Casimir inequalities for a spin-½ Heisenberg strip with four sites, three triangles and one square per cell

Each cell n ∈ ℤ has spins aₙ, bₙ, cₙ and dₙ of length ½ (ħ = 1), and

H = Σₙ [aₙ·bₙ + aₙ·cₙ + cₙ·bₙ₊₁ + aₙ·dₙ + dₙ·bₙ₊₁ + bₙ·cₙ + cₙ·aₙ₊₁ + bₙ·aₙ₊₁].

Bound the ground-state energy per cell, e, in exact rationals by adding angular momenta.

Bounds and percentage ranges are rounded outwards (lower ends down, upper ends up), but a fraction's decimal after ≈ is rounded to the nearest. The gap and percentages come from the printed bounds.

Averaged over n, let x = ⟨aₙ·bₙ⟩, y = ⟨aₙ·cₙ + cₙ·bₙ₊₁⟩/2, z = ⟨aₙ·dₙ + dₙ·bₙ₊₁⟩/2, u = ⟨bₙ·cₙ + cₙ·aₙ₊₁⟩/2 and v = ⟨bₙ·aₙ₊₁⟩, so that e = x + 2y + 2z + 2u + v. A block here is two groups of spins, with one coupling inside each and one between them. The pairs in a group of total length A add up to [A(A + 1) − Σs(s + 1)]/2, and groups of lengths A ≥ B have a scalar product in [−B(A + 1), AB]. A block's lowest level, averaged over its images under the lattice's symmetries, is a linear inequality on the means, and a linear program combines these.

Single bonds give x ≥ −3/4, y ≥ −3/4, z ≥ −3/4, u ≥ −3/4 and v ≥ −3/4, so e ≥ −3/4 − 3/2 − 3/2 − 3/2 − 3/4 = −6.

Blocks of three spins:
- (a₁ + b₁ + c₁)² ≥ 3/4 (spin ½ or more) puts its three pairs' sum at or above (3/4 − 3×3/4)/2, so x + y + u ≥ −3/4 (the last optimum had −9/4).
- c₁·(a₁ + b₂) ≥ −½×(1 + 1), so y ≥ −1/2 (was −3/4).
- d₁·(a₁ + b₂) ≥ −½×(1 + 1), so z ≥ −1/2 (was −3/4).
- b₂·(d₁ + a₃) ≥ −½×(1 + 1), so z + v ≥ −1 (was −3/2).
- (b₁ + c₁ + a₂)² ≥ 3/4 (spin ½ or more) puts its three pairs' sum at or above (3/4 − 3×3/4)/2, so 2u + v ≥ −3/4 (was −9/4).
Then e = (x + y + u) + y + (3/2)z + (1/2)(z + v) + (1/2)(2u + v) ≥ −3/4 − 1/2 − 3/4 − 1/2 − 3/8 = −23/8 = −2.875. An optimal point is x = −1/8, y = −1/2, z = −1/2, u = −1/8, v = −1/2.

Blocks of four spins:
- a₂·(b₁ + c₂ + d₂) ≥ −½×(3/2 + 1), so y + z + v ≥ −5/4 (was −3/2).
Then e = (x + y + u) + (1/2)y + (1/2)(y + z + v) + (3/2)z + (1/2)(2u + v) ≥ −3/4 − 1/4 − 5/8 − 3/4 − 3/8 = −11/4 = −2.75. An optimal point is x = 0, y = −1/2, z = −1/2, u = −1/4, v = −1/4. Such blocks of five or six gain nothing in x, y, z, u and v alone.

Bring in the uncoupled p = ⟨aₙ·aₙ₊₁ + bₙ·bₙ₊₁⟩/2 and q = ⟨aₙ·bₙ₊₁⟩, which must cancel in the end:
- With b₁ + c₁ + a₂ of length ½ or 3/2, (a₁ + b₂)·(b₁ + c₁ + a₂) + b₁·c₁ + b₁·a₂ + c₁·a₂ is at least −1 − 3/4 = −7/4 or −5/2 + 3/4 = −7/4, so 2x + 2y + 2u + v + 2p ≥ −7/4.
- With a₁ + b₁ + a₂ + b₂ of length 0, 1 or 2, 4 c₁·(a₁ + b₁ + a₂ + b₂) + a₁·b₁ + a₁·a₂ + a₁·b₂ + b₁·a₂ + b₁·b₂ + a₂·b₂ is at least 0 − 3/2 = −3/2, −4 − 1/2 = −9/2 or −6 + 3/2 = −9/2, so 2x + 8y + 8u + v + 2p + q ≥ −9/2.
- With a₁ + b₁ of length 0 or 1, −2 b₂·(a₁ + b₁) + a₁·b₁ is at least 0 − 3/4 = −3/4 or −1 + 1/4 = −3/4, so x − 2p − 2q ≥ −3/4.
- (a₁ + d₁ + b₂)² ≥ 3/4 (spin ½ or more) puts its three pairs' sum at or above (3/4 − 3×3/4)/2, so 2z + q ≥ −3/4.
Then e = (5/27)(2x + 2y + 2u + v + 2p) + (4/27)(2x + 8y + 8u + v + 2p + q) + (1/3)(x − 2p − 2q) + (4/9)(y + z + v) + (14/27)z + (14/27)(2z + q) + (2/9)(2u + v) ≥ −35/108 − 2/3 − 1/4 − 5/9 − 7/27 − 7/18 − 1/6 = −47/18 ≈ −2.6111. An optimal point is x = −7/36, y = −1/3, z = −1/2, u = −1/6, v = −5/12, p = 1/36, q = 1/4.

Bring in the uncoupled r = ⟨cₙ·cₙ₊₁⟩ and t = ⟨bₙ·cₙ₊₁ + cₙ·aₙ₊₂⟩/2, which must cancel in the end:
- With b₁ + c₁ + b₂ + c₂ of length 0, 1 or 2, 4 a₂·(b₁ + c₁ + b₂ + c₂) + b₁·c₁ + b₁·b₂ + b₁·c₂ + c₁·b₂ + c₁·c₂ + b₂·c₂ is at least 0 − 3/2 = −3/2, −4 − 1/2 = −9/2 or −6 + 3/2 = −9/2, so 4x + 5y + 6u + 4v + p + r + t ≥ −9/2.
- With b₁ + c₁ of length 0 or 1, −2 c₂·(b₁ + c₁) + b₁·c₁ is at least 0 − 3/4 = −3/4 or −1 + 1/4 = −3/4, so u − 2r − 2t ≥ −3/4.
Then e = (19/147)(2x + 8y + 8u + v + 2p + q) + (20/147)(4x + 5y + 6u + 4v + p + r + t) + (29/147)(x − 2p − 2q) + (2/7)(y + z + v) + (58/49)z + (13/49)(2z + q) + (2/49)(2u + v) + (10/147)(u − 2r − 2t) ≥ −57/98 − 30/49 − 29/196 − 5/14 − 29/49 − 39/196 − 3/98 − 5/98 = −18/7 ≈ −2.5714. An optimal point is x = −3/28, y = −5/14, z = −1/2, u = −5/28, v = −11/28, p = 1/14, q = 1/4, r = 1/14, t = 3/14.

All two-group blocks of up to six among seven consecutive spins (ordered a₁, b₁, c₁, d₁, a₂, …), with 16 unknowns, give e ≥ −53/22 ≈ −2.4091 from 8 inequalities, a separate certificate that is not printed. The uncoupled p, q, r and t were picked with hindsight, by trying subsets of the means in this program's certificate.

From above, take products of blocks in which two groups at full length are coupled to their least total spin. The projection theorem gives the moments, and a bond between blocks has their product. Periods of 1 and 2 cells were searched.
- Single spins, repeated every cell: point a₁, b₁ up and c₁, d₁ down. Then x = 1/4, y = −1/4, z = −1/4, u = −1/4 and v = 1/4, so e ≤ −1.
- Pairs, repeated every cell: couple a₁ with d₁ to a singlet, so that ⟨a₁·d₁⟩ = −3/4; likewise b₁ with c₁. Then x = 0, y = 0, z = (0 − 3/4)/2 = −3/8, u = (−3/4 + 0)/2 = −3/8 and v = 0, so e ≤ −3/2 = −1.5.
- Up to four spins, repeated every cell: couple a₁ + b₂ (spin 1) with c₁ + d₁ (spin 1) to a singlet, so that, for example, ⟨a₁·c₁⟩ = −1/2. Then x = 0, y = −1/2, z = −1/2, u = 0 and v = 0, so e ≤ −2.

Numerically, locally translation-invariant density matrices on 11 spins certify e ≥ −2.206 (0.8 s for the best cluster tried), and a matrix-product state of bond dimension 32 certifies e ≤ −2.170 (0.9 s). The gap between the rational bounds −53/22 (from all two-group blocks) and −2 is 0.409, about 19% of |e| ≈ 2.170. By the numerical bounds, the rational lower bound's own error is 49 to 59% of that gap.

The matrix-product state has x = 0.031, y = −0.441, z = −0.469, u = −0.112, v = −0.158, p = 0.066, q = 0.225, r = 0.103 and t = 0.082 (uncertified). Its excess over −18/7 is the sum of each inequality's slack times its multiplier:

inequality | slack | multiplier | product
2x + 8y + 8u + v + 2p + q ≥ −9/2 | 0.337 | 19/147 | 0.044
4x + 5y + 6u + 4v + p + r + t ≥ −9/2 | 1.366 | 20/147 | 0.186
x − 2p − 2q ≥ −3/4 | 0.199 | 29/147 | 0.039
y + z + v ≥ −5/4 | 0.182 | 2/7 | 0.052
z ≥ −1/2 | 0.031 | 58/49 | 0.037
2z + q ≥ −3/4 | 0.037 | 13/49 | 0.010
2u + v ≥ −3/4 | 0.368 | 2/49 | 0.015
u − 2r − 2t ≥ −3/4 | 0.268 | 10/147 | 0.018

These products, from the rounded means, add up to 0.401.

With coupling J on the v bonds, e = x + 2y + 2z + 2u + Jv. Keep to coupled pairs. Other blocks then matter too:
- b₂·(c₁ + d₁ + c₂) ≥ −½×(3/2 + 1), so y + z + u ≥ −5/4.
- a₂·(b₁ + b₂ + c₂ + d₂) ≥ −½×(2 + 1), so x + y + z + v ≥ −3/2.
- b₁·(a₁ + a₂) ≥ −½×(1 + 1), so x + v ≥ −1.

J | optimal x, y, z, u, v | e ≥
0 to 3/2 | 0, −1/2, −1/2, −1/4, −1/4 | −5/2 − (1/4)J
3/2 to 3 | −1/4, −1/3, −1/2, −1/6, −5/12 | −9/4 − (5/12)J
3 to 4 | −1/4, −1/4, −1/4, 0, −3/4 | −5/4 − (3/4)J